Ising model on the sodalite net, with J₁, J₂, J₃ and Y

The infinite sodalite net has sites (2,1,0), (1,2,0), (2,0,1), (0,2,1), (1,0,2), (0,1,2), repeated with periods (2,2,2), (2,−2,2) and (−2,2,2), with metric R² = x² + y² + z². Each site has a spin σ = ±1, and H = Σ J σᵢσⱼ + Σ Y σᵢσⱼσₖσₗ, counting each pair once, with couplings labelled by symmetry class. Y acts on every image of the tetrahedron (2,0,−1), (2,1,0), (1,2,0), (2,0,1) (4 per site).

class | R² | example | pairs per site
1 | 2 | (2,1,0) to (1,2,0) | 2
2 | 4 | (2,−1,0) to (2,1,0) | 1
3 | 6 | (1,2,0) to (2,0,1) | 4

Bound the ground-state energy per site, E₀, for (J₁, J₂, J₃, Y) = (−5, −1, 3, −1), (4, 1, 1, −1), (8, 8, 5, 3) and (3, −1, 1, 1).

With spatial averages C = ⟨σᵢσⱼ⟩ and U = ⟨σᵢσⱼσₖσₗ⟩, the energy per site is E = 2J₁C₁ + J₂C₂ + 4J₃C₃ + 4YU. An inequality that holds in every state of a small cluster can be averaged over all the cluster's symmetry images. That makes it a linear constraint on these moments in any configuration, periodic or not. Below, a, b, c, … are the values on a cluster's sites, in order, and brackets give the classes of their pairs. Each step adds a constraint that the last optimum violates, and minimizes E again. The steps were picked from a wider search, with the final certificate known.

For (−5, −1, 3, −1), E = −10C₁ − C₂ + 12C₃ − 4U. Term by term, E ≥ −27 at the moments (C₁, C₂, C₃, U) = (1, 1, −1, 1).
On the triangle a (2,1,0), b (1,2,0), c (2,0,1) [ab, ac in class 1; bc in 3], ⟨(b+c−a)²⟩ = 3 − 4C₁ + 2C₃ ≥ 1, as the sum is odd, so L₁ = 1 − 2C₁ + C₃ ≥ 0. It was −2 at the last optimum; now linear programming gives E ≥ −17 at (0, 1, −1, 1).
On the equilateral triangle a (1,2,0), b (2,0,1), c (0,1,2) [all pairs in class 3], (a+b+c)² ≥ 1 gives L₂ = 1 + 3C₃ ≥ 0. It was −2; now E ≥ −37/3 at (1/3, 1, −1/3, 1).
On the tetrahedron a (2,0,−1), b (2,1,0), c (1,2,0), d (2,0,1) [ab, bc, bd in 1; ad in 2; ac, cd in 3; abcd in U], ⟨(1−a)(1+b)(1−c)(1−d) + (1+a)(1−b)(1+c)(1+d)⟩ = 2 − 6C₁ + 2C₂ + 4C₃ − 2U, so L₃ = 1 − 3C₁ + C₂ + 2C₃ − U ≥ 0. It was −2/3; now E ≥ −91/9 at (1/9, 1, −1/3, 1).
On the tetrahedron a (2,0,−1), b (2,1,0), c (1,2,0), d (2,0,1), add these lines, whose means follow the arrows:
  bc → C₁
  −ad → −C₂
  −abcd → −U
Over 2⁴ states the least sum is −1, so L₄ = 1 + C₁ − C₂ − U ≥ 0. It was −8/9; now E ≥ −29/3 at (1/3, 1, −1/3, 1/3).
The certificate is E + 29/3 = 4L₁ + (5/3)L₂ + (3/2)L₃ + (5/2)L₄, in which no term is negative. From above, a search of periodic cells suggests σ = +1 only where x ≡ 0 mod 4 (12-site cell). Per cell 8 of 24, 0 of 12 and 32 of 48 pairs are antiparallel, which matches the optimum, so E₀ = −29/3.
Relative to the ordering energy (a uniformly random configuration’s energy minus this one’s), 29/3, the gap went 179%, 76%, 28%, 4.6%, 0, and dropping one constraint reopens it to 34% (L₂), 21% (L₃) or 4.6% (L₄). Dropping just L₁ costs nothing. For general couplings the multipliers are 2Y − J₁ − J₂ on L₁, (J₁ + 4J₃ + 2Y)/3 on L₂, (J₂ − 4Y)/2 on L₃ and (−J₂ − 4Y)/2 on L₄. Varying J₂ alone, the proof holds for −4 ≤ J₂ ≤ 3.

For (4, 1, 1, −1), E = 8C₁ + C₂ + 4C₃ − 4U. With L₁ to L₄, E ≥ −43/3 at (−1, −1, −1/3, 1).
On the sites of L₁, (a+b+c)² ≥ 1 gives L₅ = 1 + 2C₁ + C₃ ≥ 0. It was −4/3; now E ≥ −9 at (−1, −1, 1, 1).
On (2,−1,0), (2,1,0), (2,0,1) [ac, bc in 1; ab in 2], (a+b+c)² ≥ 1 gives L₆ = 1 + 2C₁ + C₂ ≥ 0. It was −2; now E ≥ −25/3 at (−1/3, −1/3, −1/3, 1).
On a (2,0,−1), b (2,1,0), c (1,2,0), d (3,2,0), e (2,0,1) [ab, bc, bd, be in 1; ae, cd in 2; ac, ad, ce, de in 3], ⟨(a+b+c+d+e)²⟩ = 5 + 8C₁ + 4C₂ + 8C₃ ≥ 1, so L₇ = 1 + 2C₁ + C₂ + 2C₃ ≥ 0. It was −2/3; now E ≥ −7 at (−1/3, −1/3, 0, 1).
On the sites of L₃, ⟨(1−a)(1−b)(1+c)(1−d) + (1+a)(1+b)(1−c)(1+d)⟩ = 2 + 2C₁ + 2C₂ − 4C₃ − 2U, so L₈ = 1 + C₁ + C₂ − 2C₃ − U ≥ 0. It was −2/3; now E ≥ −33/5 at (−1/5, −1/5, −1/5, 1).
On a (2,0,−1), b (2,1,0), c (1,2,0), d (3,2,0), e (2,0,1), add:
  −(ab + bc + bd + be) → −4C₁
  2(ae + cd) → 4C₂
  2(ac + ad + ce + de) → 8C₃
  −3(abcd + abce + abde + bcde) → −12U
Over 2⁵ states the least sum is −4, so L₉ = 1 − C₁ + C₂ + 2C₃ − 3U ≥ 0. It was −12/5; now E ≥ −6 at (−1/2, 0, 0, 1/2).
The certificate is E + 6 = (5/2)L₄ + (5/2)L₇ + (3/4)L₈ + (1/4)L₉. Take σ = −1 only at (1,0,−2), (0,2,−1), (1,−2,0), (2,−1,0), (2,1,0), (3,2,0), (−2,0,1), (0,2,1), (0,−1,2), (3,0,2), (0,1,2), (2,0,3), with periods (4,4,0), (4,0,4), (0,4,4) (24-site cell). Per cell 36 of 48, 12 of 24 and 48 of 96 pairs are antiparallel, which matches the optimum, so E₀ = −6.
Relative to the ordering energy, 6, the gap went 139%, 50%, 39%, 17%, 10%, 0, and dropping one constraint reopens it to 17% (L₄) or 10% (L₉). Dropping just L₇ or L₈ costs nothing. For general couplings the multipliers are (J₁ − J₂ − 2Y)/2 on L₄, (3J₁ + J₂ + 4J₃ + 2Y)/6 on L₇, (J₁ + J₂ − 4J₃ − 2Y)/4 on L₈ and (J₂ + 4J₃ − 3J₁ − 10Y)/12 on L₉. Varying J₂ alone, the proof holds for −2 ≤ J₂ ≤ 6. Below −2 the structure is beaten by σ = −1 only at (2,1,0), (2,0,1), (0,2,1), with periods (2,2,2), (2,−2,2), (−2,2,2) (6-site cell), with moments (−1/3, 1/3, −1/3, 1/3).

For (8, 8, 5, 3), E = 16C₁ + 8C₂ + 20C₃ + 12U. With L₁ to L₉, E ≥ −64/3 at (−1/3, 1/3, −1/3, −1).
On the sites of L₃, ⟨(1−a)(1−b)(1−c)(1−d) + (1+a)(1+b)(1+c)(1+d)⟩ = 2 + 6C₁ + 2C₂ + 4C₃ + 2U, so L₁₀ = 1 + 3C₁ + C₂ + 2C₃ + U ≥ 0. It was −4/3; now E ≥ −16 at (1/3, −1/3, −1/3, −1).
On the sites of L₇, ⟨(a−b+c+d+e)²⟩ = 5 − 8C₁ + 4C₂ + 8C₃ ≥ 1, so L₁₁ = 1 − 2C₁ + C₂ + 2C₃ ≥ 0. It was −2/3; now E ≥ −224/15 at (1/5, 1/15, −1/3, −1).
On the sites of L₄, add:
  −bc → −C₁
  −ad → −C₂
  abcd → U
Over 2⁴ states the least sum is −1, so L₁₂ = 1 − C₁ − C₂ + U ≥ 0. It was −4/15; now E ≥ −72/5 at (1/5, −1/5, −1/5, −1).
On the sites of L₉, add:
  ab + bc + bd + be → 4C₁
  2(ae + cd) → 4C₂
  2(ac + ad + ce + de) → 8C₃
  3(abcd + abce + abde + bcde) → 12U
Over 2⁵ states the least sum is −4, so L₁₃ = 1 + C₁ + C₂ + 2C₃ + 3U ≥ 0. It was −12/5; now E ≥ −28/3 at (0, −1/3, −1/3, 0).
The certificate is E + 28/3 = (4/3)L₂ + 5L₁₀ + (2/3)L₁₁ + (7/3)L₁₃. Take σ = −1 only at (2,1,0), (1,2,0), (3,2,0), (0,2,1), (0,3,2), (0,2,3), with periods (2,2,2), (2,−2,2), (4,0,−4) (12-site cell). Per cell 12 of 24, 8 of 12 and 32 of 48 pairs are antiparallel, which matches the optimum, so E₀ = −28/3.
Relative to the ordering energy, 28/3, the gap went 129%, 71%, 60%, 54%, 0, and dropping one constraint reopens it to 29% (L₂), 14% (L₁₀) or 54% (L₁₃). Dropping just L₁₁ costs nothing. The simpler choice of σ = −1 only where x ≡ 1 mod 2 (6-site cell) has moments (−1/3, 1, −1/3, −1/3), so the certificate's nonzero term is L₁₁ = 2, and it lies (2/3)·2 = 4/3 above the lower bound.

For (3, −1, 1, 1), E = 6C₁ − C₂ + 4C₃ + 4U. With L₁ to L₁₃, E ≥ −7 at (−1, 1, 1, −1).
The certificate is E + 7 = (8/3)L₅ + (2/3)L₁₃ + (5/3)(1 − C₂) + 2(1 + U). Take σ = −1 only at (1,2,0), (3,2,0), (2,0,1), (0,1,2), (0,3,2), (2,0,3), with periods (4,0,0), (0,4,0), (0,0,4) (12-site cell). Per cell 24 of 24, 0 of 12 and 0 of 48 pairs are antiparallel, which matches the optimum, so E₀ = −7.
As C₁ = −1 + (2/3)L₅ − (1/3)L₁₃ − (1/3)(1 − C₂) + (1 + U), and C₁ ≥ −1 always, any configuration within ε of E₀ has −1 ≤ C₁ ≤ −1 + (1/2)ε.

The searches whose results were kept took 1 s.